Building a superpotential for a wine-bottle well, one function at a time

In the continuum in three dimensions, H = −∇² + V(r) (ħ = 1, mass ½), with V(r) = −12(1 + 2r²)e^(−r²). Bound the lowest level E with ℓ = 0 and with ℓ = 1 by factorizing H. Errors are relative to the binding energy.

Bounds are rounded outwards (lower ones down, upper ones up). Errors come from the printed numbers, unless stated otherwise.

For ℓ = 0 and any φ(r), let A = d/dr − 1/r + φ. On reduced radial functions H = A†A + L, where L = V + φ′ + 2φ/r − φ², so E ≥ inf L (Barta), as A†A ≥ 0. If the solution of Au = 0 has a finite norm and energy, it gives the upper bound ⟨L⟩. Maximizing inf L is a convex problem. Of 27 candidate terms, each step adds the one that does best and can be rounded and proved in interval arithmetic, with near ties going to the shorter formula. A few of the others, picked by rank, are compared with it, using unrounded and uncertified optima. The tables give each step's bounds, L at a few radii, and the time to round and prove the lower bound. Errors are measured from the middle of the node count's interval.

1. Alone, r/√(4 + r²) leaves an error of 14%. Using r/(4 + r²) instead would make it 1.2 times as large, and using r e^(−0.25r²) instead would make it 1.2 times as large. With φ = 3.4r/√(4 + r²), L = 10.2/√(4 + r²) − 11.56r²/(4 + r²) − 3.4r²/(4 + r²)^(3/2) − 12e^(−r²) − 24r²e^(−r²) ≥ −11.6, tightest at r ≈ 0.86 and ∞. Here u = r exp(−3.4√(4 + r²)).
2. Adding r e^(−4r²) removes 21% of the error. That gain would be 51% as large with r e^(−2r), under 1% with 1/√r and under 1% with a constant. With φ = 3.3r/√(4 + r²) − 1.4r e^(−4r²), L = 9.9/√(4 + r²) − 10.89r²/(4 + r²) − 3.3r²/(4 + r²)^(3/2) − 12e^(−r²) − 24r²e^(−r²) − 4.2e^(−4r²) + 11.2r²e^(−4r²) + 9.24r²e^(−4r²)/√(4 + r²) − 1.96r²e^(−8r²) ≥ −11.3, tightest at r ≈ 0 and 0.90. Here u = r exp(−3.3√(4 + r²) − 0.175e^(−4r²)).
3. Adding r e^(−5r) removes 14% of the error. That gain would be 78% as large with e^(−5r), 56% with r e^(−25r²) and 28% with r/√(0.04 + r²). With φ = 3.3r/√(4 + r²) − 3r e^(−4r²) + 6r e^(−5r), φ′ = 13.2/(4 + r²)^(3/2) + (24r² − 3)e^(−4r²) + (6 − 30r)e^(−5r) and L ≥ −11.14, tightest at r ≈ 0.93.

A validated node count gives −10.167 < E < −10.166.
step | lower | error | upper | error | L(0.2) | L(0.5) | L(0.83) | L(1.2) | L(2) | time
1 | −11.6 | 14% | −9.92 | 2.4% | −7.5 | −9.8 | −11.5 | −10.1 | −4.8 | 20 ms
2 | −11.3 | 11% | −9.86 | 3.0% | −10.7 | −10.1 | −11.2 | −10.0 | −4.5 | 40 ms
3 | −11.14 | 9.6% | −9.87 | 2.9% | −10.05 | −10.41 | −11.01 | −10.03 | −4.51 | 50 ms

Refitting without one term multiplies the final unrounded error by 4.6 (r/√(4 + r²)), 1.4 (r e^(−4r²)) and 1.1 (r e^(−5r)).

For ℓ = 1, L = V + φ′ + 4φ/r − φ².

1. Alone, r/(4 + r²) leaves an error of 21%. Using r e^(−0.5r) instead would make it 1.1 times as large, and using r e^(−0.25r²) instead would make it 1.2 times as large. With φ = 10r/(4 + r²), L = 50/(4 + r²) − 120r²/(4 + r²)² − 12e^(−r²) − 24r²e^(−r²) ≥ −8.06, tightest at r ≈ 1.0. Here u = r² (4 + r²)⁻⁵.
2. Adding r/√(0.25 + r²) removes 41% of the error. That gain would be 82% as large with r/(0.25 + r²). With φ = 19r/(4 + r²) − 1.9r/√(0.25 + r²), L = −9.5/√(0.25 + r²) − 3.61r²/(0.25 + r²) + 95/(4 + r²) + 1.9r²/(0.25 + r²)^(3/2) + 72.2r²/((4 + r²)√(0.25 + r²)) − 399r²/(4 + r²)² − 12e^(−r²) − 24r²e^(−r²) ≥ −7.48, tightest at r ≈ 1.1.
3. Adding e^(−5r) removes 31% of the error. That gain would be 99% as large with r e^(−0.04r²). With φ = 22r/(4 + r²) − 2.68r/√(0.25 + r²) + 0.6e^(−5r), φ′ = −22(2 + r)(r − 2)/(4 + r²)² − 5.36/(1 + 4r²)^(3/2) − 3e^(−5r) and L ≥ −7.22, tightest at r ≈ 1.1 and ∞.

A validated node count gives −6.637 < E < −6.636.
step | lower | error | upper | error | L(0.3) | L(0.72) | L(1) | L(1.4) | L(2) | time
1 | −8.06 | 21% | −6.41 | 3.4% | −1.36 | −6.54 | −8.04 | −6.55 | −3.23 | 7 ms
2 | −7.48 | 13% | u ∉ L² | – | −5.52 | −6.02 | −7.31 | −6.88 | −4.67 | 30 ms
3 | −7.22 | 8.8% | u ∉ L² | – | −7.07 | −6.29 | −7.10 | −6.70 | −4.66 | 60 ms

These factorizations alone put the excitation energy between 2.7 and 4.8.